Three electrons on a sphere around a monopole

Three electrons move on a continuous sphere of radius R = 5 bohr, pierced evenly by two flux quanta (all Landau levels, no Zeeman term). In units of R and ħ²/mR², and with kinetic momenta π, H = Σ½πᵢ² + ΣV over three pairs, with V = 5/r along the chord r. E is the lowest level with S = 1/2, L = 2.

Bounds are rounded outwards (lower ones down, upper ones up); a tiny safety margin can shift even round values. Gaps come from the printed numbers.

Shells l = 1, 2, 3, 4, … have energies 0.5, 2.5, 5.5, 9.5, … This symmetry first occurs in the configuration (1)³, and has 1, 3, 3, 2, 2, 6, 5, … multiplets at kinetic energies 1.5, 3.5, 5.5, 6.5, 7.5, 8.5, 10.5, … So r ≤ 2 gives E ≥ 1.5 + 3 × 2.5 = 9.

In Legendre polynomials 1/r = ΣPₖ and r = 4/3 − (4/5)P₁ − (4/21)P₂ − (4/45)P₃ − … By exchange symmetry and angular momentum J, that state and the first of some other symmetries have these numbers of pairs.
pair | J | ⟨1/r⟩ = ⟨P₀⟩ + ⟨P₁⟩ + … | ⟨r⟩ | S = 1/2, L = 2 | S = 1/2, L = 1 | S = 3/2, L = 0 | S = 3/2, L = 2
(1)², antisymmetric | 1 | 1 − 1/4 − 1/20 = 7/10 | 54/35 | 3/2 | 3/2 | 3 | 1
(1)², symmetric | 0 | 1 − 1/2 + 1/10 = 3/5 | 12/7 | 0 | 2/3 | 0 | 0
(1)², symmetric | 2 | 1 + 1/4 + 1/100 = 63/50 | 198/175 | 3/2 | 5/6 | 0 | 0
(1)(2), antisymmetric | 1 | 1 − 3/10 + 1/10 − 3/35 = 5/7 | 164/105 | 0 | 0 | 0 | 9/10
(1)(2), antisymmetric | 2 | 1 + 1/15 − 1/5 − 1/35 = 88/105 | 416/315 | 0 | 0 | 0 | 1/6
(1)(2), antisymmetric | 3 | 1 − 2/15 − 4/35 − 1/245 = 110/147 | 3224/2205 | 0 | 0 | 0 | 14/15
For S = 1/2, L = 2, first order is 1.5 + 5 × (1.0500 + 1.8900), so E ≤ 16.201. Bazley's V ≥ Π(ΠV⁻¹Π)⁻¹Π, with Π projecting on this configuration, puts 1/⟨r⟩ for ⟨1/r⟩, giving 1.5 + 5 × (0.9722 + 1.3258) ≈ 12.990, but the untouched levels start at 3.5, so only that much is proved.

Projecting V + c on all products under a kinetic cut leaves the others above cut − 3c. For example 1/(V + 7.5) ≈ 0.0855 − 0.0227P₁ − 0.0134P₂ − 0.00888P₃ − … Against Rayleigh–Ritz there, relative to the Coulomb shift 11.2:
cut | multiplets | c | lower | upper | gap | time
5.5 | 4 | 0 | 5.500 | 13.381 | 70% | 20 ms
8.5 | 11 | 0 | 8.500 | 12.888 | 39% | 50 ms
14.5 | 34 | 0.5 | 12.712 | 12.736 | 0.21% | 0.15 s
22.5 | 74 | 3.2 | 12.718 | 12.731 | 0.12% | 0.51 s
35.5 | 153 | 7.5 | 12.7204 | 12.7279 | 0.067% | 7.2 s (with set-up for all rows)
At the last cut c = 0 would give 12.7183. Altogether 12.7204 ≤ E ≤ 12.7279. In the trial state's main configurations, the projected (and trial) state has weight 0.576 (0.569) in (1)³, 0.336 (0.339) in (1)²(2), 0.042 (0.043) in (1)(2)², 0.020 (0.021) in (1)²(3) and 0.013 (0.013) in (2)³, and its pairs average P₁ ≈ −0.292 (−0.293), P₂ ≈ −0.060 (−0.061) and P₃ ≈ 0.023 (0.023).

The same method encloses those other symmetries' lowest levels.
symmetry | first in | first order | lowest level | against E
S = 1/2, L = 1 | (1)³ | 1.5 + 5 × (1.0500 + 0.4000 + 1.0500) ≈ 14.000 | [12.0548, 12.0611] | 0.6593 to 0.6731 below
S = 3/2, L = 0 | (1)³ | 1.5 + 5 × (2.1000) ≈ 12.000 | [11.5846, 11.5866] | 1.1338 to 1.1433 below
S = 3/2, L = 2 | (1)²(2) | 3.5 + 5 × (0.7000 + 0.6429 + 0.1397 + 0.6984) ≈ 14.405 | [13.7710, 13.7731] | 1.0431 to 1.0527 above